Temple's bound for He₄H₃¹⁰⁺ as a piece of the triangular lattice

Nuclei 1–7, of charges 2, 2, 1, 1, 1, 2, 2, are fixed in the xy plane at (0,0), (1,1), (1,3), (2,2), (3,1), (3,3) and (4,4), with x in units of 0.5 and y in units of 0.5√3. An electron in ℝ³, at distances r₁, …, r₇ from them, has H = −½Δ − 2/r₁ − 2/r₂ − 1/r₃ − 1/r₄ − 1/r₅ − 2/r₆ − 2/r₇ in atomic units. We enclose its ground energy E from a trial function's mean ⟨H⟩ and variance σ².

Bounds are rounded outwards (lower ones down, upper ones up), and gaps come from the printed numbers. Each basis's ⟨H⟩ and Eckart's numerator are rounded up, and ρ and Eckart's denominator down.

The point group C₂h makes the sites within {1,7}, {2,6} and {3,5} equivalent. The distances, which the sums use unrounded, are
site | to 1 | to 2 | to 3 | to 4 | to 5 | to 6 | to 7 | others' charge/distance, summed | ⟨H⟩ in its 1s orbital
1 | 0 | 1 | 2.65 | 2 | 1.73 | 3 | 4 | 4.62 | −6.51
2 | 1 | 0 | 1.73 | 1 | 1 | 2 | 3 | 6.24 | −8.02
3 | 2.65 | 1.73 | 0 | 1 | 2 | 1 | 1.73 | 6.57 | −6.01
4 | 2 | 1 | 1 | 0 | 1 | 1 | 2 | 8.00 | −6.77

The ground state has no node, so the group leaves it unchanged, and all trial functions below are invariant too. If ρ is at most the next level of that symmetry, then ⟨(H−E)(H−ρ)⟩ ≥ 0, so E ≥ ⟨H⟩ − σ²/(ρ − ⟨H⟩) once ⟨H⟩ < ρ. Birman–Schwinger with N Sturmian shells on each of the 7 sites and a bounded tail certifies these floors under the first three such levels:
N | lowest | second | third | time
2 | −12.9 | −12.4 | −10.1 | 20 ms
4 | −9.24 | −7.90 | −6.57 | 30 ms
6 | −8.71 | −7.03 | −5.52 | 80 ms
8 | −8.60 | −6.80 | −5.14 | 0.2 s
12 | −8.554 | −6.704 | −5.007 | 2.5 s
So take ρ = −6.71.

As a first trial function u, add up
3e^(−4rᵢ²) for i = 1,7;
2e^(−0.5rᵢ²) + 10e^(−4rᵢ²) for i = 2,6;
−e^(−0.5rᵢ²) + 3e^(−4rᵢ²) for i = 3,5;
2e^(−0.5r₄²) + 7e^(−4r₄²).
With T = −½Δ and V = T − H, normalized u has ⟨T⟩ = 1.98, ⟨V⟩ = 10.31, ‖Tu‖² = 13.55, 2⟨Tu,Vu⟩ = 57.51 and ⟨V²⟩ = 119.98. So ⟨H⟩ is in [−8.34, −8.33] and σ² = ‖Hu‖² − ⟨H⟩² ≈ 13.55 − 57.51 + 119.98 − 69.47, from unrounded integrals, is at most 6.56, which gives E ≥ −8.34 − 6.56/1.62 ≥ −12.4.

Now give each site Gaussians with exponents 0.1×2.5ʲ, j = 0–31 for s, 1–10 for p, 1–6 for d and 2–4 for f, and keep their combinations of that symmetry; the interval integrals take 14 s. Temple uses the Ritz vector, and Lehmann's bound is Temple's maximized over the basis, which grows in j or in angular momentum, whichever gives the smaller σ². The split is the percentage of σ² within 0.06 of a site, from 0.06 to 0.6, and beyond 0.6 (uncertified).
basis | size | ⟨H⟩ | σ² ≤ | split | Temple | Lehmann | its gap/(−E)
s, j≤3 | 16 | −8.347 | 4.86 | 39/53/8 | −11.32 | −10.50 | 25%
s, j≤6 | 28 | −8.522 | 3.06 | 84/15/1 | −10.22 | −9.60 | 13%
s, j≤10 | 44 | −8.527 | 0.710 | 80/17/3 | −8.92 | −8.86 | 3.9%
s, j≤15 | 64 | −8.527 | 0.208 | 32/56/12 | −8.65 | −8.64 | 1.3%
sp, j≤15 | 124 | −8.5365 | 0.103 | 64/30/6 | −8.593 | −8.581 | 0.52%
sp, j≤20 | 144 | −8.5365 | 0.0474 | 21/66/13 | −8.563 | −8.557 | 0.24%
spd, j≤20 | 216 | −8.53795 | 0.00665 | 92/6/2 | −8.5416 | −8.5414 | 0.040%
spd, j≤25 | 236 | −8.537956 | 0.00123 | 59/31/10 | −8.53863 | −8.53850 | 0.0064%
spd, j≤31 | 260 | −8.537956 | 0.000645 | 22/59/19 | −8.53831 | −8.53819 | 0.0027%
spdf, j≤31 | 296 | −8.537961 | 0.000362 | 27/52/21 | −8.53816 | −8.53810 | 0.0016%
In the last row Temple's bound is 0.000362/1.83 ≈ 0.00020 under ⟨H⟩, and beats the Sturmian floor −8.554.

Raising the top exponent from 9.1×10⁶ to 8.9×10⁸ divides σ² by 5.4 and lifts Temple's bound by 0.0030, while the unrounded ⟨H⟩ moves by less than 10⁻⁹. A missing cusp costs variance in proportion to (charge × ψ)² at the site. The best ψ has |ψ| = 0.30 at {1,7}, |ψ| = 1.1 at {2,6}, |ψ| = 0.31 at {3,5} and |ψ| = 0.70 at {4}, which, counting every site, predicts shares of 7%, 87%, 2% and 4% (rounded to total 100%); within 0.06 of the sites, the row spd, j≤20 has 7%, 86%, 2% and 5%. In the row s, j≤6, Lehmann's vector cuts Temple's error, measured from −8.537961, 1.6-fold although only 85% of it is the wanted state; 13% is the last row's second Ritz state, at −6.67.

Leaving out some of the 296 functions moves the two unrounded bounds as follows:
left out | ⟨H⟩ rises by | Lehmann falls by
j>10 | 2.3×10⁻⁵ | 0.22
exponents up to 0.25 | 1.9×10⁻⁶ | 5.8×10⁻⁶
p | 0.00075 | 0.013
d | 0.0012 | 0.013
f | 4.6×10⁻⁶ | 9.5×10⁻⁵
those on {1,7} | 0.0091 | 0.0063
those on {2,6} | 0.13 | 0.50
those on {3,5} | 0.0048 | 0.035
those on {4} | 0.0089 | 0.028

The second level's floor from N = 2, −12.4, is under E itself and can't serve as ρ. With ρ = −7.9 from N = 4, Temple's last gap would be 0.00057 in place of 0.00020. Ignoring symmetry, ρ couldn't exceed the first excited level, about −8.011 (uncertified), which would widen the gap at least 3.4-fold. Lehmann's method with two levels under ρ = −5.01 gives E ≥ −8.53803. Its floor for the second level of this symmetry, with the second Ritz value, puts that level in [−6.67205, −6.67189], which is [1.86591, 1.86614] above E. By Eckart's inequality, at most (⟨H⟩ − E)/(ρ − E) ≤ 6.9×10⁻⁵/1.82 ≤ 3.8×10⁻⁵ of the last Ritz vector's squared norm lies outside the true state. Altogether −8.53803 ≤ E ≤ −8.537961.